A particle in a polyiamond of 27 triangles

·· ·· ▲A ▼B ▲C ▼D ▲E ·· ··
▼F ▲G ▼H ▲I ▼J ▲K ▼L ▲M ··
▲N ▼O ▲P ▼Q ▲R ▼S ▲T ▼U ▲V
·· ·· ▼W ▲X ▼Y ▲Z ▼a ·· ··

These equilateral triangles of side 1 are joined along their common edges. Bound the lowest eigenvalue λ₁ of the continuum −∇² with hard walls. Then enclose the next levels.

Bounds are rounded outwards (lower ones down, upper ones up), and the tabulated levels μ are rounded down. Gaps and ratios come from the printed bounds.

The area is 27√3/4, so Faber–Krahn gives λ₁ ≥ 1.554. Along the three lattice directions, chord lengths ℓ are at most (5, 4, 4) in Q, R and S; (4, 4, 4) in I, J and K; (5, 4, 3) in P and T. Each chord costs at least π²/ℓ², |∇ψ|² is 2/3 of the three squared derivatives' sum, and no triangle, listed or not, has a smaller Σ1/ℓ² than the first, so λ₁ ≥ (2π²/3)(1/25 + 1/16 + 1/16) ≥ 1.085.

Crouzeix–Raviart functions are linear on each triangle and match only at edge midpoints. Their lowest level μ obeys μu = 16u − 4s, where s sums u over the other edges of an edge's two triangles. By Collatz–Wielandt, the largest s/u for any positive u on the 33 inner edges bounds μ from below:

edge | u | s | s/u ≤
AB | 20 | 39 + 33 = 72 | 3.600
AH | 39 | 20 + 49 + 72 = 141 | 3.616
BC | 33 | 20 + 33 + 65 = 118 | 3.576
CD | 33 | 33 + 65 + 19 = 117 | 3.546
CJ | 65 | 33 + 33 + 85 + 82 = 233 | 3.585
DE | 19 | 33 + 33 = 66 | 3.474
EL | 33 | 19 + 64 + 34 = 117 | 3.546
FG | 25 | 49 + 41 = 90 | 3.600
GH | 49 | 39 + 25 + 41 + 72 = 177 | 3.613
GO | 41 | 25 + 49 + 25 + 49 = 148 | 3.610
HI | 72 | 39 + 49 + 85 + 87 = 260 | 3.612
IJ | 85 | 65 + 72 + 87 + 82 = 306 | 3.600
IQ | 87 | 72 + 85 + 72 + 85 = 314 | 3.610
JK | 82 | 65 + 85 + 64 + 82 = 296 | 3.610
KL | 64 | 33 + 82 + 82 + 34 = 231 | 3.610
KS | 82 | 82 + 64 + 83 + 67 = 296 | 3.610
LM | 34 | 33 + 64 + 26 = 123 | 3.618
MU | 26 | 34 + 41 + 19 = 94 | 3.616
NO | 25 | 41 + 49 = 90 | 3.600
OP | 49 | 41 + 25 + 72 + 39 = 177 | 3.613
PQ | 72 | 87 + 49 + 39 + 85 = 260 | 3.612
PW | 39 | 49 + 72 + 20 = 141 | 3.616
QR | 85 | 87 + 72 + 83 + 65 = 307 | 3.612
RS | 83 | 82 + 85 + 65 + 67 = 299 | 3.603
RY | 65 | 85 + 83 + 33 + 33 = 234 | 3.600
ST | 67 | 82 + 83 + 41 + 36 = 242 | 3.612
TU | 41 | 26 + 67 + 36 + 19 = 148 | 3.610
Ta | 36 | 67 + 41 + 20 = 128 | 3.556
UV | 19 | 26 + 41 = 67 | 3.527
WX | 20 | 39 + 33 = 72 | 3.600
XY | 33 | 65 + 20 + 33 = 118 | 3.576
YZ | 33 | 65 + 33 + 20 = 118 | 3.576
Za | 20 | 36 + 33 = 69 | 3.450

So μ ≥ 16 − 4×123/34 = 26/17, from LM. Liu's bound 1/λ₁ ≤ 1/μ + (0.1893h)² allows for what such functions miss on triangles of side h. With h = 1 it gives λ₁ ≥ 1.449. From above, take a continuous piecewise linear ψ with these values on the lattice with h = 1/2, where dots lie on the wall:

             ·   ·   ·   ·   ·
           ·   5   7   7   5   ·
 ·   ·   ·   7  12  14  12   7   ·
   ·   3   8  14  18  18  14   7   ·
     ·   6  13  18  20  18  12   6   ·
   ·   3   8  14  18  18  14   8   2   ·
 ·   ·   ·   7  12  14  12   7   ·   ·   ·
           ·   5   7   7   5   ·
             ·   ·   ·   ·   ·

With Σψ² = 5236 and Σψψ′ = 14047 over neighbouring pairs, λ₁ ≤ 32(15708 − 14047)/(15708 + 14047) ≤ 1.787. On finer meshes, the same two methods give:

h | edges | μ | lower | upper | gap/upper | time
1/2 | 147 | 1.6697 | 1.645 | 1.781 | 7.6% | 10 ms
1/4 | 618 | 1.69648 | 1.690 | 1.731 | 2.4% | 20 ms
1/8 | 2532 | 1.705 | 1.703 | 1.716 | 0.76% | 60 ms
1/16 | 10248 | 1.7081 | 1.7076 | 1.7115 | 0.23% | 1.0 s (also bounding λ₂ to λ₉)

The finest mesh also proves λ₂ ≥ ρ = 4.1. For a normalized trial state u of energy Λ < ρ and a field σ with div σ = −Λu, let η² = ∫|σ − ∇u|². Lehmann–Goerisch gives 1/λ₁ ≤ 1/Λ + ρη²/(Λ²(ρ − Λ)).

degree | triangles | η² | lower | upper Λ | gap/upper | time
2 | 108 | 0.0055 | 1.7044 | 1.7138 | 0.55% | 20 ms
4 | 108 | 0.00090 | 1.7085 | 1.71013 | 0.095% | 20 ms
2 | 188, graded | 0.0011 | 1.7086 | 1.71058 | 0.12% | 20 ms
4 | 268, graded | 5.0×10⁻⁶ | 1.7095326 | 1.7095412 | 0.00050% | 50 ms

With λ₆ ≥ 9.02 and five trial states of degree 4, the matrix form of the same bound gives:

level | Liu, h = 1/16 | lower | upper | upper over λ₁'s
2 | 4.108 | 4.11742 | 4.11748 | 2.41
3 | 4.503 | 4.50923 | 4.50925 | 2.64
4 | 7.197 | 7.21718 | 7.21743 | 4.22
5 | 7.944 | 7.96252 | 7.96279 | 4.66